Supersymmetric fermions on a graph of seven sites and nine bonds

Spinless fermions may not occupy both ends of a bond, and the bonds are 1–2, 1–3, 2–4, 3–4, 4–5, 4–6, 5–6, 5–7, 6–7. Pᵢ projects on the states with all neighbours of i empty, and H = Σᵢ λᵢ²Pᵢ + Σ λᵢλⱼ(Pᵢc†ᵢcⱼPⱼ + h.c.), the second sum over bonds. Find the lowest eigenvalue E₀, and the particle numbers N at which it occurs, for
  (a) λ = (2, 1, 1, 2, 1, 1, 3)
  (b) λ = (2, 2, 2, 2, 2, 2, 3)
  (c) λ = (1, 3, 3, 3, 2, 2, 1)
  (d) λ = (3, 1, 1, 3, 2, 2, 2)

(a) Q = Σ λᵢcᵢPᵢ has Q² = 0 and QQ† + Q†Q = H. So H ≥ 0, and Q pairs every state of positive energy with one of the other parity. Counting configurations by N gives Witten's index 1 − 7 + 12 − 4 = 2, so E₀ = 0. With kets listing the occupied sites, created in ascending order, Q|i⟩ = λᵢ|∅⟩ and
  Q|14⟩ = −2|1⟩ + 2|4⟩; Q|15⟩ = −|1⟩ + 2|5⟩; Q|16⟩ = −|1⟩ + 2|6⟩; Q|17⟩ = −3|1⟩ + 2|7⟩; Q|23⟩ = −|2⟩ + |3⟩; Q|25⟩ = −|2⟩ + |5⟩; Q|26⟩ = −|2⟩ + |6⟩; Q|27⟩ = −3|2⟩ + |7⟩; Q|35⟩ = −|3⟩ + |5⟩; Q|36⟩ = −|3⟩ + |6⟩; Q|37⟩ = −3|3⟩ + |7⟩; Q|47⟩ = −3|4⟩ + 2|7⟩
  Q|147⟩ = 3|14⟩ − 2|17⟩ + 2|47⟩; Q|235⟩ = |23⟩ − |25⟩ + |35⟩; Q|236⟩ = |23⟩ − |26⟩ + |36⟩; Q|237⟩ = 3|23⟩ − |27⟩ + |37⟩
On N = 1 to 3, Q has the ranks 1, 6, 4, whatever the λ, as rescaling each ket by the product of its λᵢ shows. A sector has as many zero-energy states as configurations, minus the ranks of Q into it and out of it. At N = 2 the number of zero-energy states is 12 − 6 − 4 = 2, such as |15⟩ − |16⟩ − |25⟩ + |26⟩ − |35⟩ + |36⟩. On that state Q gives the coefficients −1 + 1 on |1⟩, 1 − 1 on |2⟩, 1 − 1 on |3⟩, 2 − 1 − 1 on |5⟩, −2 + 1 + 1 on |6⟩, and Q† gives 1 − 1 on |235⟩, −1 + 1 on |236⟩. All these sums vanish. So E₀ = 0, and it occurs only at N = 2.

(b) Now
  Q|14⟩ = −2|1⟩ + 2|4⟩; Q|15⟩ = −2|1⟩ + 2|5⟩; Q|16⟩ = −2|1⟩ + 2|6⟩; Q|17⟩ = −3|1⟩ + 2|7⟩; Q|23⟩ = −2|2⟩ + 2|3⟩; Q|25⟩ = −2|2⟩ + 2|5⟩; Q|26⟩ = −2|2⟩ + 2|6⟩; Q|27⟩ = −3|2⟩ + 2|7⟩; Q|35⟩ = −2|3⟩ + 2|5⟩; Q|36⟩ = −2|3⟩ + 2|6⟩; Q|37⟩ = −3|3⟩ + 2|7⟩; Q|47⟩ = −3|4⟩ + 2|7⟩
  Q|147⟩ = 3|14⟩ − 2|17⟩ + 2|47⟩; Q|235⟩ = 2|23⟩ − 2|25⟩ + 2|35⟩; Q|236⟩ = 2|23⟩ − 2|26⟩ + 2|36⟩; Q|237⟩ = 3|23⟩ − 2|27⟩ + 2|37⟩
On N = 1 to 3, Q has the ranks 1, 6, 4. At N = 2 the number of zero-energy states is 12 − 6 − 4 = 2, such as 2|15⟩ − 2|16⟩ − |25⟩ + |26⟩ − |35⟩ + |36⟩. On that state Q gives the coefficients −4 + 4 on |1⟩, 2 − 2 on |2⟩, 2 − 2 on |3⟩, 4 − 2 − 2 on |5⟩, −4 + 2 + 2 on |6⟩, and Q† gives 2 − 2 on |235⟩, −2 + 2 on |236⟩. All these sums vanish. So E₀ = 0, and it occurs only at N = 2.

(c) Now
  Q|14⟩ = −3|1⟩ + |4⟩; Q|15⟩ = −2|1⟩ + |5⟩; Q|16⟩ = −2|1⟩ + |6⟩; Q|17⟩ = −|1⟩ + |7⟩; Q|23⟩ = −3|2⟩ + 3|3⟩; Q|25⟩ = −2|2⟩ + 3|5⟩; Q|26⟩ = −2|2⟩ + 3|6⟩; Q|27⟩ = −|2⟩ + 3|7⟩; Q|35⟩ = −2|3⟩ + 3|5⟩; Q|36⟩ = −2|3⟩ + 3|6⟩; Q|37⟩ = −|3⟩ + 3|7⟩; Q|47⟩ = −|4⟩ + 3|7⟩
  Q|147⟩ = |14⟩ − 3|17⟩ + |47⟩; Q|235⟩ = 2|23⟩ − 3|25⟩ + 3|35⟩; Q|236⟩ = 2|23⟩ − 3|26⟩ + 3|36⟩; Q|237⟩ = |23⟩ − 3|27⟩ + 3|37⟩
On N = 1 to 3, Q has the ranks 1, 6, 4. At N = 2 the number of zero-energy states is 12 − 6 − 4 = 2, such as 6|15⟩ − 6|16⟩ − |25⟩ + |26⟩ − |35⟩ + |36⟩. On that state Q gives the coefficients −12 + 12 on |1⟩, 2 − 2 on |2⟩, 2 − 2 on |3⟩, 6 − 3 − 3 on |5⟩, −6 + 3 + 3 on |6⟩, and Q† gives 3 − 3 on |235⟩, −3 + 3 on |236⟩. All these sums vanish. So E₀ = 0, and it occurs only at N = 2.

(d) Now
  Q|14⟩ = −3|1⟩ + 3|4⟩; Q|15⟩ = −2|1⟩ + 3|5⟩; Q|16⟩ = −2|1⟩ + 3|6⟩; Q|17⟩ = −2|1⟩ + 3|7⟩; Q|23⟩ = −|2⟩ + |3⟩; Q|25⟩ = −2|2⟩ + |5⟩; Q|26⟩ = −2|2⟩ + |6⟩; Q|27⟩ = −2|2⟩ + |7⟩; Q|35⟩ = −2|3⟩ + |5⟩; Q|36⟩ = −2|3⟩ + |6⟩; Q|37⟩ = −2|3⟩ + |7⟩; Q|47⟩ = −2|4⟩ + 3|7⟩
  Q|147⟩ = 2|14⟩ − 3|17⟩ + 3|47⟩; Q|235⟩ = 2|23⟩ − |25⟩ + |35⟩; Q|236⟩ = 2|23⟩ − |26⟩ + |36⟩; Q|237⟩ = 2|23⟩ − |27⟩ + |37⟩
On N = 1 to 3, Q has the ranks 1, 6, 4. At N = 2 the number of zero-energy states is 12 − 6 − 4 = 2, such as 2|15⟩ − 2|16⟩ − 3|25⟩ + 3|26⟩ − 3|35⟩ + 3|36⟩. On that state Q gives the coefficients −4 + 4 on |1⟩, 6 − 6 on |2⟩, 6 − 6 on |3⟩, 6 − 3 − 3 on |5⟩, −6 + 3 + 3 on |6⟩, and Q† gives 3 − 3 on |235⟩, −3 + 3 on |236⟩. All these sums vanish. So E₀ = 0, and it occurs only at N = 2.